Random isotopes in a harmonic edge-centred triangular lattice: the zero-point energy

Atoms of mass 1 on the infinite edge-centred triangular lattice (a B site divides each bond of a triangular lattice of A sites) have one displacement x each. An A site (1/4 of all) has 6 neighbours, and a B site has 2 neighbours. A bond costs ½K(x_i − x_j)², with K = 1. Independently, with probability 1/2, each B atom has its mass multiplied by 1/2.
Bound the quantum ground-state energy per atom, e, with ħ = 1.

Bounds and ranges, including those in percent, are rounded outwards (lower ends down, upper ends up). Gaps and other percentages come from the printed bounds.

Let ξ = 1 or 2 be the factor on a B atom's inverse mass, so that ξ_k = ⟨ξᵏ⟩ = 3/2, 5/2, 9/2, 17/2. With D the force-constant matrix in mass-weighted coordinates, e = ½ tr √D per atom. This is 0.7991565 to 0.7991723 if every ξ = 1, and 1.0101181 to 1.0101382 if every ξ = 2. It is jointly concave in the ξ's and, as a trace norm, jointly convex in their square roots. By Jensen's inequality, the uniform crystal with ξ = 3/2 gives e ≤ 0.913326, and that with ξ = 1.457 ≤ ⟨√ξ⟩² gives e ≥ 0.904297. With Φ the force constants, D has the spectrum of D′ = √Φ M⁻¹ √Φ, which is linear in the ξ's. Raising one ξ lowers D′^(−1/2), and with it the slope of e in any other, so e is also concave in the probability. Two pure domains thus give e ≥ 1/2 × 0.7991565 + 1/2 × 1.0101181 ≥ 0.904637.

At most μ₀ = 1 mode per atom can have ω > 0. The moments μ_k = tr Dᵏ per atom are sums over closed walks on the atoms. Staying has the weight 6/m on A and 2/m on B, and stepping along a bond −K/m. Using one B atom j times brings a factor ξ_j:
μ₁ = 3/2 + (3/2)ξ₁ = 15/4
μ₂ = 9 + 3ξ₁ + 3ξ₂ = 21
μ₃ = 54 + 27ξ₁ + 9ξ₂ + 6ξ₃ = 144
μ₄ = 324 + 216ξ₁ + 78ξ₂ + 15ξ₁² + 24ξ₃ + 12ξ₄ = 4347/4

Now 2e sums ω over the modes, and μ_k sums ω²ᵏ. By Hölder's inequality, e ≤ ½√(μ₀μ₁) ≤ 0.9683 and e ≥ ½√(μ₁³/μ₂) ≥ 0.7923. Polynomials that are nonnegative for ω ≥ 0 and have no odd power beyond ω, summed over the modes, do better:
(ω − 1.5)²(ω − 3)²(ω² + 9ω + 24.75) = ω⁶ − 27ω⁴ + 379.6875ω² − 820.125ω + 501.1875 ≥ 0, so 1640.25e ≤ 501.1875μ₀ + 379.6875μ₁ − 27μ₂ + μ₃, or e ≤ 0.9158.
ω(ω − 1.5)²(ω − 3)²(44ω³ + 396ω² + 1251ω + 1458) = 44ω⁸ − 1026ω⁶ + 8322.75ω⁴ − 33716.25ω² + 29524.5ω ≥ 0, so 59049e ≥ 33716.25μ₁ − 8322.75μ₂ + 1026μ₃ − 44μ₄, or e ≥ 0.8735.

Such polynomials with n double roots need the moments up to μ_2n, and the best roots are Gauss nodes. The moments are exact, from an expansion in the fluctuations of ξ with the listed number of terms.
n | μ_2n/μ_(2n−1) | terms | e ≥ | e ≤ | gap/upper bound | seconds from n − 1 to n
2 | 7.55 | 39 | 0.882 | 0.914 | 3.5% | 0.002
3 | 8.10 | 157 | 0.8953 | 0.9078 | 1.4% | 0.003
4 | 8.30 | 556 | 0.9007 | 0.9063 | 0.62% | 0.004
5 | 8.43 | 1914 | 0.9024 | 0.9055 | 0.34% | 0.008
6 | 8.54 | 6256 | 0.90333 | 0.90521 | 0.21% | 0.02
8 | 8.71 | 66610 | 0.90408 | 0.90493 | 0.094% | 0.4
10 | 8.84 | 679080 | 0.90438 | 0.90483 | 0.050% | 3
11 | 8.90 | 2170604 | 0.904482 | 0.904800 | 0.035% | 13
The moments haven't caught up with the lower bound from uniform crystals, and 0.904637 ≤ e ≤ 0.904800.

The random mixture lies at most 0.018% above two pure domains. At other probabilities, with n = 10 or the domains for the lower bound:
probability | μ₁ | μ₂ | e ≥ | e ≤ | excess over domains
0.1 | 3.15 | 16.2 | 0.820252 (domains) | 0.820382 | at most 0.016%
0.25 | 3.375 | 18 | 0.851896 (domains) | 0.852068 | at most 0.021%
0.75 | 4.125 | 24 | 0.957377 (domains) | 0.957542 | at most 0.018%
0.9 | 4.35 | 25.8 | 0.989021 (domains) | 0.989149 | at most 0.013%